Gap of an XYZ ferromagnet at its factorizing field on the Shastry–Sutherland lattice

Spins ½ sit on the Shastry–Sutherland lattice (each site has 4 axial bonds and 1 diagonal bond). H sums a term h over the bonds: P + 3Q on axial bonds and (1/2)P + (3/2)Q on diagonal bonds, where P projects on 3|↑↑⟩ − 5|↓↓⟩ and Q on the singlet. Bound the least nonzero level Δ in the limit of large tori.

All bounds are rounded outwards (lower ones down, upper ones up). The percentage width comes from the printed bounds.

In Pauli matrices, h = 1 − (33/34)XX′ − (9/17)YY′ − (1/2)ZZ′ − (2/17)(Z + Z′) on axial bonds and h = 1/2 − (33/68)XX′ − (9/34)YY′ − (1/4)ZZ′ − (1/17)(Z + Z′) on diagonal bonds. The two uniform products of |↑⟩ ± (√15/5)|↓⟩ have zero energy, and overlap by 1/4 per site.

Upper bounds. Call one ground state's spin 0 and the orthogonal spin 1. Then h on axial bonds gives 01 the energy 33/17 and 11 the energy 2/17, with amplitude −18/17 for 01 ↔ 10 and −√15/17 for 01 ↔ 11; h on diagonal bonds gives 01 the energy 33/34 and 11 the energy 1/17, with amplitude −9/17 for 01 ↔ 10 and −√15/34 for 01 ↔ 11. Waves of a few flips become orthogonal to both ground states on large tori. One flip spread evenly over all sites costs 4 × 15/17 + 1 × 15/34 = 135/34. The normalized uniform waves of one flip, two on axial bonds and two on diagonal bonds have the matrix [[135/34,−2√30/17,−√30/34], [−2√30/17,224/17,−36/17], [−√30/34,−36/17,265/17]], whose lowest level gives Δ ≤ 3.92. Bloch waves of all configurations within 1, 2 moves of one flip (14, 68 per cell, 0.05 s) give 3.92, 3.91, and 98.9% of the best one's weight is on single flips. Allowing up to 4 moves gains nothing in the first 3 digits.

Lower bounds come from H² ≥ γH. In H², products of disjoint bonds are ≥ 0, and adjacent ones obey {h,h′} ≥ −c(h + h′), with c set by the worse parity sector of three spins:
axial then axial, on ↓↑↑, ↑↓↑, ↑↑↓, ↓↓↓: h + h′ = [[60,−51,0,−15], [−51,102,−51,0], [0,−51,60,−15], [−15,0,−15,50]]/34, {h,h′} = [[459,−1530,1413,−570], [−1530,2601,−1530,765], [1413,−1530,459,−570], [−570,765,−570,625]]/578, c = 159/170
axial then diagonal, on ↓↑↑, ↑↓↑, ↑↑↓, ↓↓↓: h + h′ = [[111,−102,0,−15], [−102,153,−51,0], [0,−51,69,−30], [−15,0,−30,75]]/68, {h,h′} = [[459,−1530,1413,−570], [−1530,2601,−1530,765], [1413,−1530,459,−570], [−570,765,−570,625]]/1156, c = 0.6668 ≤ 0.667
Also h ≤ h² ≤ 3h on axial bonds and (1/2)h ≤ h² ≤ (3/2)h on diagonal bonds. So the weakest bonds, the axial ones, are left with γ = 1 − 6 × 159/170 − 2 × 0.667 ≈ −5.9, which proves nothing.

Knabe's argument squares the star of bonds at each site, which counts each adjacent pair once and each h² twice. The star of 5 has gap ≥ 0.871. Then the weakest bonds, the axial ones, are left with γ = 0.871 + 0.871 − 3 ≈ −1.3, which proves nothing.
The triangles of bonds have gap ≥ 1.257 (a root of 578x² − 3621x + 3640). Square each instead, correct the count of h², and pay c for the adjacent pairs left over. Then the weakest bonds, the axial ones, are left with γ = 1 × 1.257 − 5 × 159/170 − 1 × 0.667 ≈ −4.1, which proves nothing.

A semidefinite program instead splits H² − γH, sharing out its nearby products and each P and Q among clusters so that every cluster's operator is ≥ 0:
clusters added | shapes so far | unknown weights | Δ ≥ | seconds
three connected sites | 4 | 12 | fails (≈ −0.96) | 0.02
a site with its neighbours and all their mutual bonds | 5 | 38 | 2.15 | 0.07
loops of 3 and 4 sites | 6 | 42 | 2.74 | 0.08
all connected sets of 4 | 20 | 171 | 2.75 | 0.3
all connected sets of 5 | 72 | 1005 | 3.46 | 3
Without the products of disjoint bonds, the last row would give 1.59.

So 3.46 ≤ Δ ≤ 3.91, a width of 12% of the upper bound.